Onsager's lower bound for Fl²⁺

The flerovium ion Fl²⁺ has 112 electrons and a fixed nucleus, with H = Σᵢ(−½∇ᵢ² − 114/rᵢ) + W (continuum, nonrelativistic, atomic units), where W sums 1/rᵢⱼ over 6216 pairs. Bound its lowest energy E by replacing W with a one-electron potential.

Bounds are rounded outwards (lower ones down, upper ones up). Gaps and percentages come from the printed numbers.

The Hartree–Fock determinant [Rn] 5f¹⁴ 6d¹⁰ 7s² ¹S gives E ≤ −42690. Its repulsion, 15695, is a spherical Hartree energy of 16307 less X = 612 for exchange and self-interaction. Dropping W leaves hydrogenic shells with 2, 8, 18, 32, 50 and 2 electrons, so E ≥ −114²(2/2 + 8/8 + 18/18 + 32/32 + 50/50 + 2/72) = −65341.

Smear each electron into a unit cloud ∝ exp(−|x − xᵢ|²/s²). By Newton's theorem two clouds repel by at most 1/rᵢⱼ, and the 112 clouds minus any screening charge σ have positive Coulomb energy, a square that we drop. If σ is a sum of Gaussians with charges q and radii a,

W ≥ Σᵢu(rᵢ) − D,  u(r) = Σq erf(r/√(a² + s²))/r − 1/(√(2π)s),  D = ΣΣqq′/√(π(a² + a′²)).

The electrons are now independent, so E is at least the sum of the 112 lowest levels of −½∇² − 114/r + u, less D. One Gaussian, with q = 82.2, a = 0.19 and s = 0.049, makes u = 82.2 erf(r/√0.038501)/r − 1/(0.049√(2π)) and D = 82.2²/(0.19√(2π)) ≤ 14187.32. Sturm counts bound the levels from below, per electron: 1s² −6034.39, 2s² −1172.75, 2p⁶ −1169.16, 3s² −315.82, 3p⁶ −309.10, 3d¹⁰ −294.95, 4s² −96.14, 4p⁶ −89.86, 4d¹⁰ −76.27, 4f¹⁴ −52.64, 5s² −50.04, 5p⁶ −47.40, 5d¹⁰ −42.17, 5f¹⁴ −34.58, 6s² −33.19, 6p⁶ −31.89, 6d¹⁰ −29.34, 5g² −28.49, so E ≥ −30994.48 − 14187.32 ≥ −45182.

Mean radii run from 0.013 to 2.8, so let each electron take, at each r, the allowed s that makes u largest. Each row refits the parameters (the first four rows start from the later ones), and its gap is measured from −42690.

Gaussians in σ | total charge | allowed widths | E ≥ | gap | gap/X | seconds
1 | 82.2 | 0.049 | −45182 | 2492 | 4.07 | 0.7
6 | 111.21 | 0.038 | −44090 | 1400 | 2.29 | 1
6 | 111.18 | 0.022, 0.086 | −43569 | 879 | 1.44 | 1
6 | 111.7 | 0.017, 0.046, 0.15 | −43426 | 736 | 1.20 | 1
1 | 81 | all | −44741 | 2051 | 3.35 | 0.6
2 | 100.3 | all | −43516 | 826 | 1.35 | 0.7
3 | 107.3 | all | −43323 | 633 | 1.03 | 2
4 | 109.4 | all | −43296 | 606 | 0.990 | 2
5 | 111.5 | all | −43289 | 599 | 0.979 | 3
6 | 111.6 | all | −43288 | 598 | 0.977 | 3

Of the first row's gap, more Gaussians alone remove 44%, free widths alone 18%, and both 76%.

With the single width 0.038, (q, a) = (0.71, 0.033), (4.4, 0.047), (11.4, 0.073), (33.5, 0.17), (39, 0.47), (22.2, 1.2) gives D ≤ 15498.85 and, per electron, the lower bounds 1s² −5927.38, 2s² −1099.84, 2p⁶ −1087.15, 3s² −300.80, 3p⁶ −289.33, 3d¹⁰ −263.43, 4s² −92.04, 4p⁶ −85.67, 4d¹⁰ −72.29, 4f¹⁴ −51.96, 5s² −30.53, 5p⁶ −27.63, 5d¹⁰ −21.97, 5f¹⁴ −14.48, 6s² −14.06, 6p⁶ −13.08, 6d¹⁰ −11.49, 7s² −11.21, so E ≥ −28590.84 − 15498.85 ≥ −44090.

The last row's (q, a) = (1.4, 0.012), (5, 0.032), (12.9, 0.078), (31.9, 0.18), (39.5, 0.48), (20.9, 1.2) gives D ≤ 16177.22 (the unrounded sum of self-energies near 65.2, 312, 851, 2255, 1297, 145 and cross terms near 231, 258, 279, 130, 27.5, 863, 984, 463, 98.2, 2367, 1182, 253, 2774, 620, 721). At a few radii, with one term for each Gaussian and the smeared electron's self-energy last, adding the terms as rounded:

r | best s | u(r) | screened charge 114 − ru
0.01 | 0.0095 | 90 + 164 + 184 + 199 + 93 + 20 − 42 = 708 | 106.9
0.03 | 0.015 | 45 + 128 + 175 + 197 + 93 + 20 − 27 = 631 | 95.1
0.1 | 0.033 | 14.0 + 49.9 + 116.8 + 178.8 + 91.3 + 19.6 − 12.1 = 458.3 | 68.2
0.3 | 0.081 | 4.7 + 16.7 + 43.0 + 103.0 + 81.2 + 19.2 − 4.9 = 262.9 | 35.1
1 | 0.29 | 1.40 + 5.00 + 12.90 + 31.90 + 39.04 + 15.63 − 1.38 = 104.49 | 9.5
3 | 1.1 | 0.47 + 1.67 + 4.30 + 10.63 + 13.16 + 6.90 − 0.36 = 36.77 | 3.7

Its lowest levels, beside those of the bare nucleus:

subshell | electrons | −114²/2n² | level ≥ | running sum
1s | 2 | −6498 | −5802.91 | −11605.82
2s | 2 | −1625 | −1059.96 | −13725.74
2p | 6 | −1625 | −1035.11 | −19936.40
3s | 2 | −722 | −290.79 | −20517.98
3p | 6 | −722 | −277.54 | −22183.22
3d | 10 | −722 | −252.16 | −24704.82
4s | 2 | −406 | −85.01 | −24874.84
4p | 6 | −406 | −78.30 | −25344.64
4d | 10 | −406 | −65.49 | −25999.54
4f | 14 | −406 | −47.27 | −26661.32
5s | 2 | −260 | −22.54 | −26706.40
5p | 6 | −260 | −19.51 | −26823.46
5d | 10 | −260 | −13.91 | −26962.56
5f | 14 | −260 | −6.57 | −27054.54
6s | 2 | −181 | −4.90 | −27064.34
6p | 6 | −181 | −3.82 | −27087.26
6d | 10 | −181 | −2.03 | −27107.56
7s | 2 | −133 | −1.18 | −27109.92

So E ≥ −27109.92 − 16177.22 ≥ −43288, and the gap of 598 is 1.4% of the upper bound's size and 3.8% of the repulsion. Deleting each Gaussian in turn, without refitting, costs 69, 434, 1491, 4065, 2067 and 178.

Evaluating each step in the determinant splits the gap (uncertified):

source | first row | last row
smearing | 904 | 259
square: clouds about their mean | 538 | 332
square: that mean minus σ | 887 | 2
the rest: orbital relaxation, mesh and rounding | 163 | 5

The hole energy, u minus the potential of σ, stands in for exchange. Per electron:

orbital | ⟨r⟩ | s there | exchange | hole energy | ratio
1s | 0.013 | 0.010 | −40.4 | −61.3 | 1.5
2s | 0.055 | 0.022 | −17.2 | −29.7 | 1.7
2p | 0.046 | 0.020 | −17.2 | −33.0 | 1.9
3s | 0.13 | 0.040 | −9.19 | −16.6 | 1.8
3p | 0.13 | 0.040 | −9.07 | −17.5 | 1.9
3d | 0.11 | 0.035 | −8.97 | −18.4 | 2.1
4s | 0.28 | 0.076 | −5.08 | −9.29 | 1.8
4p | 0.27 | 0.073 | −4.93 | −9.50 | 1.9
4d | 0.26 | 0.070 | −4.69 | −9.69 | 2.1
4f | 0.24 | 0.065 | −4.34 | −9.89 | 2.3
5s | 0.54 | 0.14 | −2.73 | −5.03 | 1.8
5p | 0.55 | 0.15 | −2.57 | −4.97 | 1.9
5d | 0.58 | 0.15 | −2.27 | −4.75 | 2.1
5f | 0.65 | 0.17 | −1.74 | −4.21 | 2.4
6s | 1.1 | 0.32 | −1.11 | −2.23 | 2.0
6p | 1.2 | 0.36 | −0.977 | −2.05 | 2.1
6d | 1.5 | 0.47 | −0.685 | −1.63 | 2.4
7s | 2.8 | 1.0 | −0.237 | −0.681 | 2.9

Summed over the determinant's electrons, hole energies overshoot exchange by 42, 120, 160, 164, 78, 18 and 0.89 in shells n = 1, 2, 3, 4, 5, 6 and 7. The gap is 681 times the 7s orbital's binding energy, 0.878, far too coarse for ionization energies.